³⁴Cl in the s1/2–d3/2–f7/2 shell model with pairing and quadrupole forces

³⁴Cl is modelled as three protons and three neutrons outside an inert ²⁸Si core, in the finite basis of the orbits 1s1/2, 0d3/2 and 0f7/2 at ε = 0, 1.3 and 3.6 MeV. They interact only through isovector pairing of time-reversed states, with G = 0.6 MeV (so that a J = 0 pair in one orbit gains (j + ½)G), and the force −0.25 MeV·(r₁r₂/b²)² P₂(cos θ₁₂) between distinct nucleons, for oscillator orbitals of length b. Bound the ground-state energy E, the lowest of 12,412 levels.

Bounds are rounded outwards (lower ones down, upper ones up). Gaps come from the printed numbers, and each set of other percentages is rounded to sum to 100%, counting any unlisted rest.

Some diagonal elements of the interaction V, in MeV:
d3/2–d3/2, J = 0…3: −1.81, −0.12, 0.37, −0.12
d3/2–f7/2, J = 2…5: −0.56, 0.19, 0.49, −0.26 (T = 0) and −0.56, 0.19, 0.49, −0.26 (T = 1)
f7/2–f7/2, J = 0…7: −3.61, −0.98, −0.56, −0.06, 0.40, 0.63, 0.40, −0.56
Between J = 0 pairs in s1/2, d3/2, f7/2, V ≈ [−0.60, −1.56, −1.20; −1.56, −1.81, −1.70; −1.20, −1.70, −3.61].

Average over all determinants of protons (s1/2)² (d3/2)¹, neutrons (s1/2)² (d3/2)¹. Pair counts times means of the unrounded V, isospin 0 then 1, are 3·0 + 3·(−0.600) for s1/2–s1/2, 2·(−0.250) + 6·0.250 for s1/2–d3/2 and (5/8)·(−0.122) + (3/8)·0.004 for d3/2–d3/2. With Σε = 2.6, this centroid gives E ≤ 1.73.

H is the sum over 15 pairs of V + (ε₁ + ε₂)/5, whose lowest eigenvalues, with their (J, T), are at least −4.438 (0⁺, 1), −0.733 (1⁺, 0), −0.279 (0⁺, 1) and −0.036 (1⁺, 0). So E ≥ 15·(−4.438) ≥ −66.57. By Yang's bound one pair state holds at most 6·24/(2·28) = 18/7 pairs, so filling the multiplets gives E ≥ (54/7)·(−4.438) + (51/7)·(−0.733) ≥ −39.58.

Minimizing ⟨H⟩ over two-body density matrices that obey necessary conditions gives a lower bound. Coupled to good angular momentum, the matrix has 47 entries. D, Q and G require ⟨O†O⟩ ≥ 0 for O = aa, a†a† and a†a, and T1 and T2 require ⟨O†O + OO†⟩ ≥ 0 for a†a†a† and a†a†a, in blocks labelled by the rank, parity and isospin of O. Where a row's optimum clearly violates a block not yet imposed, one is named.
conditions | blocks, largest size | E ≥ | gap | violated eigenvalue | time
D | 18, 4 | −66.56 | 893% | G(1⁺, 0): −1.2 | 20 ms
DQ | 36, 4 | −66.56 | 893% | G(1⁺, 0): −1.2 | 30 ms
DG | 42, 5 | −8.97 | 56% | T2(3/2⁺, 1/2): −0.072 | 40 ms
DQG | 60, 5 | −8.97 | 56% | T2(3/2⁺, 1/2): −0.072 | 60 ms
+T1 | 93, 13 | −8.97 | 56% | T2(3/2⁺, 1/2): −0.069 | 0.1 s
+T2 | 132, 38 | −7.34 | 32% | – | 0.6 s
From above, Hartree–Fock (0.1 s) gives 1.06 and diagonalization in the better parity sector (6,240 states, 0.2 s) gives −5.15. So −7.34 ≤ E ≤ −5.15 MeV, with the lower bound from the +T2 row, whose own certificate isn't printed. Gaps to that upper bound are shares of 6.88 MeV, the trial state's gain below the centroid.

In the trial state, the DQG certificate's squares make up its gap of 3.82 MeV (G 58%, D 42%). Of its 24 G blocks, these matter most. Listed, from unrounded values, are the lowest eigenvalue at the DQ optimum, the MeV lost if the block is dropped, its squares' value in the trial state, and the main transitions in its leading square.
block | eigenvalue | loss | value | transitions
(1⁺, 0) | −1.21 | 5.2 | 0.13 | 76% d3/2→d3/2, 13% d3/2→s1/2, 7% s1/2→d3/2
(0⁺, 1) | 0.46 | 3.7 | 1.14 | 49% d3/2→d3/2, 27% f7/2→f7/2, 24% s1/2→s1/2
(4⁻, 0) | −0.90 | 1.1 | 0.19 | 79% f7/2→s1/2, 14% s1/2→f7/2, 6% f7/2→d3/2
(3⁻, 0) | −0.90 | 0.80 | 0.17 | 63% f7/2→s1/2, 20% f7/2→d3/2, 12% s1/2→f7/2
(5⁻, 0) | −0.84 | 0.75 | 0.09 | 75% f7/2→d3/2, 25% d3/2→f7/2
(2⁺, 0) | −1.11 | 0.74 | 0.09 | 62% d3/2→s1/2, 37% s1/2→d3/2
(2⁻, 0) | −0.84 | 0.33 | 0.05 | 76% f7/2→d3/2, 24% d3/2→f7/2
(3⁺, 0) | −1.03 | 0.32 | 0.12 | 98% f7/2→f7/2

The orbits' occupations (uncertified), and the number of pairs in the fullest J = 0 isotriplet, with I the total spin:
optimum | s1/2 | d3/2 | f7/2 | pairs | ⟨I²⟩
DQ | 1.21 | 2.06 | 2.73 | 15.00 | −206.6
DQG | 1.93 | 2.32 | 1.74 | 3.02 | 0.0
+T1 | 1.91 | 2.29 | 1.80 | 3.02 | 0.0
+T2 | 2.23 | 2.08 | 1.69 | 2.84 | 1.0
Hartree–Fock | 3.75 | 2.25 | 0 | 2.64 | 3.9
diagonalization | 2.41 | 2.25 | 1.34 | 2.68 | 0

The lowest level of each of these spins, with the same H, has these two lower bounds and upper bound:
I | DQG | +T2 | E ≤
0 | −8.97 | −7.03 | −5.15
1 | −8.96 | −7.33 | −1.05
2 | −8.92 | −7.24 | −1.92
3 | −8.80 | −6.96 | −0.78
4 | −8.61 | −6.47 | 0.08
5 | −8.14 | −5.71 | −0.20
6 | −7.45 | −4.78 | 1.17
These figures can't order I = 1, 2, 3, 4 or 5 against I = 0. Above the I = 0 level, I = 6 lies at 0.37 to 8.20 MeV.